Moment hierarchy for the transverse-field Ising antiferromagnet on the maple-leaf lattice with the short diagonals of its hexagons, J = (1, 1, 1, 1), h = 2.5

Spins 1/2 with Pauli matrices X, Y, Z sit on the infinite maple-leaf lattice with the short diagonals of its hexagons. Its 2D cell has six sites (A1 to A6), and A2(0,1) is A2 shifted by (0,1) cells. Each cell's 21 bonds form four symmetry classes:
class 1, J₁ = 1: A1–A2(0,1), A1–A5(−1,0), A2–A5(−1,−1), A3–A4(0,1), A3–A6(1,1), A4–A6(1,0) (making triangles)
class 2, J₂ = 1: A1–A4(−1,0), A2–A3(0,−1), A5–A6(1,1) (making dimers)
class 3, J₃ = 1: A1–A3, A1–A6, A2–A4, A2–A6, A3–A5, A4–A5 (making hexagons)
class 4, J₄ = 1: A1–A2, A1–A5, A2–A5, A3–A4, A3–A6, A4–A6 (short diagonals, making triangles)
H = Σ J ZᵢZⱼ − h Σ Xᵢ counts each bond once, with h = 2.5. Bound the ground-state energy per site, e.

Bounds and proved ranges are rounded outwards (lower ends down, upper ends up). Gaps and percentages come from the printed numbers.

Let z₁, z₂, z₃, z₄ be the means of ⟨ZZ⟩ over each class and x that of ⟨X⟩ over the sites. Then e = z₁ + 0.5 z₂ + z₃ + z₄ − 2.5 x. A site's X term anticommutes with its half of its bonds, of norm 3.5. Their squares add, so e ≥ −√(2.5² + 3.5²) ≥ −4.3012.

Any state bounds e from above. These repeat a unit along the given cell vectors, perhaps with commuting or disjoint gates on top, so that interval arithmetic can evaluate them on the infinite lattice.
optimized unit | repeated by | e ≤
twelve unentangled spins | (1,2) (1,0) | −2.5450
twelve spins with 42 commuting gates exp(−iθSᶻSᶻ), one a bond, in local axes | (1,2) (1,0) | −2.7306
one 12-site cluster | (1,2) (1,0) | −2.6758
one 12-site cluster joined by three 4-site gates | (1,2) (1,0) | −2.7387

The matrix ⟨P†Q⟩ over any list of operators is positive semidefinite in every state. A ground state averaged over symmetries keeps its energy, so entries can be equated under translations and 6 point operations, and many vanish or coincide by spin symmetries and time reversal. Optimizing over the remaining entries, or moments, is a semidefinite program, whose dual certificate is verified in interval arithmetic. The list is centred on A1, with 1 included, and reach is the sum of an operator's sites' distances from the centre, in bonds. For example, with A1, A2(0,1), A4(−1,0), A3 as sites 0 to 3, the matrix's real part includes
P \ Q | Z₀ | Z₁ | Z₂ | Z₃ | iY₀
Z₀ | 1 | z₁ | z₂ | z₃ | x
Z₁ | z₁ | 1 | ⟨Z₁Z₂⟩ | z₂ | 0
Z₂ | z₂ | ⟨Z₁Z₂⟩ | 1 | ⟨Z₂Z₃⟩ | 0
Z₃ | z₃ | z₂ | ⟨Z₂Z₃⟩ | 1 | 0
iY₀ | x | 0 | 0 | 0 | 1

rung | operators added (how many) | moments | e ≥ | relative gap to −2.7387 | uncertified z₁, z₂, z₃, z₄, x | seconds
1 | X, Y, Z to reach 1 (24); H's own bond strings to reach 1 (7) | 74 | −2.8715 | 4.8% | −0.22, −0.23, −0.18, −0.23, 0.85 | <0.1
2 | X, Y, Z to reach 2 (72); H's own bond strings to reach 3 (41) | 568 | −2.7954 | 2.1% | −0.17, −0.18, −0.15, −0.19, 0.87 | 0.2
3 | other Pauli strings on bonds to reach 1 (56) | 1355 | −2.7833 | 1.6% | −0.16, −0.17, −0.14, −0.18, 0.89 | 0.8
4 | X, Y, Z to reach 4 (261); H's own bond strings to reach 4 (60) | 3869 | −2.7746 | 1.3% | −0.15, −0.16, −0.14, −0.17, 0.90 | 18

Starting from rung 3's −2.7833, each group of operators is either dropped or extended by one shell, and the extensions' gains were used to choose rung 4:
operators | e ≥ if dropped | next reach (how many) | moments | e ≥ if extended
X, Y, Z | −2.8620 | 3 (153) | 2286 | −2.7758
H's own bond strings | −2.7834 | 4 (60) | 1700 | −2.7833
other Pauli strings on bonds | −2.7954 | 2 (120) | 2301 | −2.7805
Dropping X, Y, Z costs most, 0.0787 or 176% of that rung's gap. Of the extensions that were run, that of X, Y, Z gains most, 0.0075 or 17% of that rung's gap.

Rung 4 raises the −4.3012 found by hand to −2.7746, with a separate certificate that isn't printed. So −2.7746 ≤ e ≤ −2.7387, which is 0.1937 to 0.2296 below the unentangled state's −2.5450. Minimizing and maximizing a mean under rung 3 and e ≤ −2.7387 bounds it too.
symmetry-averaged mean | rung 4, uncertified | best trial state | proved range
z₁ | −0.150 | −0.117 | −0.261 to −0.037
z₂ | −0.155 | −0.090 | −0.362 to 0.038
z₃ | −0.135 | −0.125 | not run
z₄ | −0.167 | −0.136 | not run
x | 0.898 | 0.926 | 0.767 to 0.963
ZZ on A1–A4(0,1) (2 steps) | 0.055 | not run | −0.146 to 0.285
ZZ on A1–A6(0,1) (2 steps) | 0.058 | not run | −0.097 to 0.265
ZZ on A1–A1(1,1) (3 steps) | −0.068 | not run | −0.425 to 0.166
ZZ on A1–A4(−1,1) (3 steps) | −0.056 | not run | not run
ZZ on A1–A4(−2,−1) (4 steps) | 0.031 | not run | not run

At other values of h, rung 3 and a state with commuting gates, its repeating unit and angles chosen afresh for each row, give these bounds, beside some of the rung's uncertified means:
h | e ≥ | e ≤ | relative gap | x | ZZ on A1–A4(0,1)
1 | −1.6412 | −1.5323 | 7.1% | 0.63 | 0.20
1.5 | −1.9790 | −1.8667 | 6.0% | 0.72 | 0.17
2 | −2.3588 | −2.2683 | 4.0% | 0.80 | 0.13
3 | −3.2373 | −3.2043 | 1.0% | 0.93 | 0.05
3.5 | −3.7058 | −3.6833 | 0.61% | 0.95 | 0.04
4.5 | −4.6639 | −4.6520 | 0.26% | 0.97 | 0.02